Weighted Anderson clusters for the spin-½ Heisenberg bond-alternating chain

Each cell n ∈ ℤ has spins aₙ and bₙ of length ½ (ħ = 1), and

H = Σₙ [aₙ·bₙ + 1.5 bₙ·aₙ₊₁].

Bound the ground-state energy per cell, e, by sharing each coupling among its copies in a finite cluster, equally and then optimally.

Gaps and percentage ranges come from the printed, rounded bounds, and the ranges are rounded outwards (lower ends down, upper ends up).

If the translates of K add up to H, then e is at least K's lowest level. All bounds are verified and rounded outwards. On the consecutive sites a₁, b₁, a₂, equal shares give

K = a₁·b₁ + (3/2) b₁·a₂.

For total spin ½, with a₁ + b₁ of length 0 or 1, the matrix is [[−3/4, 3√3/8], [3√3/8, −1/2]]. The sectors of K begin at −(5 + 2√7)/8 ≈ −1.2864 for total spin ½ (2 multiplets) and 0.625 for 3/2 (1). So e ≥ −1.287.

On the consecutive sites a₁, b₁, a₂, b₂, a₃ (written a₁…a₃), equal shares give

K = (1/2) (a₁·b₁ + a₂·b₂) + (3/4) (b₁·a₂ + b₂·a₃).

The sectors of K begin at −1.2514 for total spin ½ (5 multiplets), −0.511 for 3/2 (4) and 0.625 for 5/2 (1). So e ≥ −1.252.

The lowest multiplet has ⟨a₁·b₁⟩ = −0.38 and ⟨a₂·b₂⟩ = −0.20; ⟨b₁·a₂⟩ = −0.58 and ⟨b₂·a₃⟩ = −0.70. To first order, moving part of a positive coupling to a copy with a higher mean raises the level. Optimizing and rounding gives

K = 0.5 a₁·b₁ + 0.5 a₂·b₂ + 1.25 b₁·a₂ + 0.25 b₂·a₃.

The sectors of K begin at −1.225 for total spin ½, −0.926 for 3/2 and 0.625 for 5/2. So e ≥ −1.225. This cluster's −1.223 in the table below uses the shares before rounding.

Matrix-product states of bond dimension χ give e ≤ −1.154 (χ = 2), −1.20066 (χ = 4) and −1.20106 (χ = 8 to 48). For 14 of the 24 clusters tried, picked by their results, the table has the lower bound with equal shares, that level's total spin, and the bound with optimized shares. A gap is the distance to −1.20106 as a fraction of |e| ≈ 1.20106.

cluster | spins | states | equal shares | total spin | gap | optimized | gap | time
a₁b₁a₂ | 3 | 8 | −1.287 | ½ | 7.2% | −1.287 | 7.2% | 0.01 s
a₁…b₂ | 4 | 16 | −1.287 | 0 | 7.2% | −1.287 | 7.2% | 0.01 s
a₁…a₃ | 5 | 32 | −1.252 | ½ | 4.2% | −1.223 | 1.8% | 0.02 s
a₁…b₃ | 6 | 64 | −1.237 | 0 | 3.0% | −1.223 | 1.8% | 0.02 s
a₁…a₄ | 7 | 128 | −1.236 | ½ | 2.9% | −1.2076 | 0.54% | 0.05 s
a₁…b₄ | 8 | 256 | −1.223 | 0 | 1.8% | −1.2076 | 0.54% | 0.09 s
a₁…a₅ | 9 | 512 | −1.228 | ½ | 2.2% | −1.2033 | 0.19% | 0.08 s
a₁…b₅ | 10 | 1024 | −1.217 | 0 | 1.3% | −1.2033 | 0.19% | 0.2 s
a₁…a₆ | 11 | 2048 | −1.223 | ½ | 1.8% | −1.20194 | 0.073% | 0.3 s
b₁…b₆ | 11 | 2048 | −1.223 | ½ | 1.8% | −1.20194 | 0.073% | 0.3 s
a₁…b₆ | 12 | 4096 | −1.215 | 0 | 1.2% | −1.20191 | 0.071% | 0.5 s
a₁…a₇ | 13 | 8192 | −1.219 | ½ | 1.5% | −1.20147 | 0.034% | 0.7 s
a₁…b₇ | 14 | 16384 | −1.213 | 0 | 0.99% | −1.20144 | 0.032% | 3 s
b₁…a₈ | 14 | 16384 | −1.217 | 0 | 1.3% | −1.20147 | 0.034% | 3 s

So −1.20144 ≤ e ≤ −1.20106. The lower bound comes from the row a₁…b₇, by a separate certificate that is not printed. Optimized, a₁…a₄ already beats the −1.213 of 14 spins with equal shares. On b₁…b₆ optimizing gains 0.02106. With the rest kept equal, reweighting aₙ·bₙ alone recovers 51% of the unrounded gain; bₙ·aₙ₊₁ alone, 72% (separate gains need not add up).

On a₁…b₇, the rounded shares below, listed from left to right, prove e ≥ −1.20145. This cluster's −1.20144 in the table above uses the shares before rounding. At the optimum, some state of the lowest level gives all copies of a term one mean. The means are uncertified.

term | copies' means at equal shares | new shares | common mean at the optimum | trial state
aₙ·bₙ | −0.32, −0.17, −0.15, −0.14, −0.15, −0.17, −0.32 | 0.03, 0.12, 0.22, 0.26, 0.22, 0.12, 0.03 | −0.174 | −0.171
bₙ·aₙ₊₁ | −0.62, −0.69, −0.70, −0.70, −0.69, −0.62 | 0.09, 0.26, 0.4, 0.39, 0.27, 0.09 | −0.685 | −0.687

The classical energy is −0.625, so fluctuations deepen it by 92.1 to 92.3%. Linear spin-wave theory gives −1.0953, above [−1.20144, −1.20106].

With coupling J on bₙ·aₙ₊₁, the cluster a₁…a₃ has these rounded best shares. The upper bounds use χ ≤ 16.

J | equal-share bound | shares of aₙ·bₙ | bₙ·aₙ₊₁ | e ≥ | e ≤
0.375 | −0.7734 | 0.1, 0.9 | 0.2, 0.175 | −0.7666 | −0.7645
0.75 | −0.861 | 0.25, 0.75 | 0.5, 0.25 | −0.839 | −0.816
2.25 | −1.764 | 0.5, 0.5 | 2, 0.25 | −1.7429 | −1.7345
3 | −2.305 | 0.5, 0.5 | 2.75, 0.25 | −2.2882 | −2.2841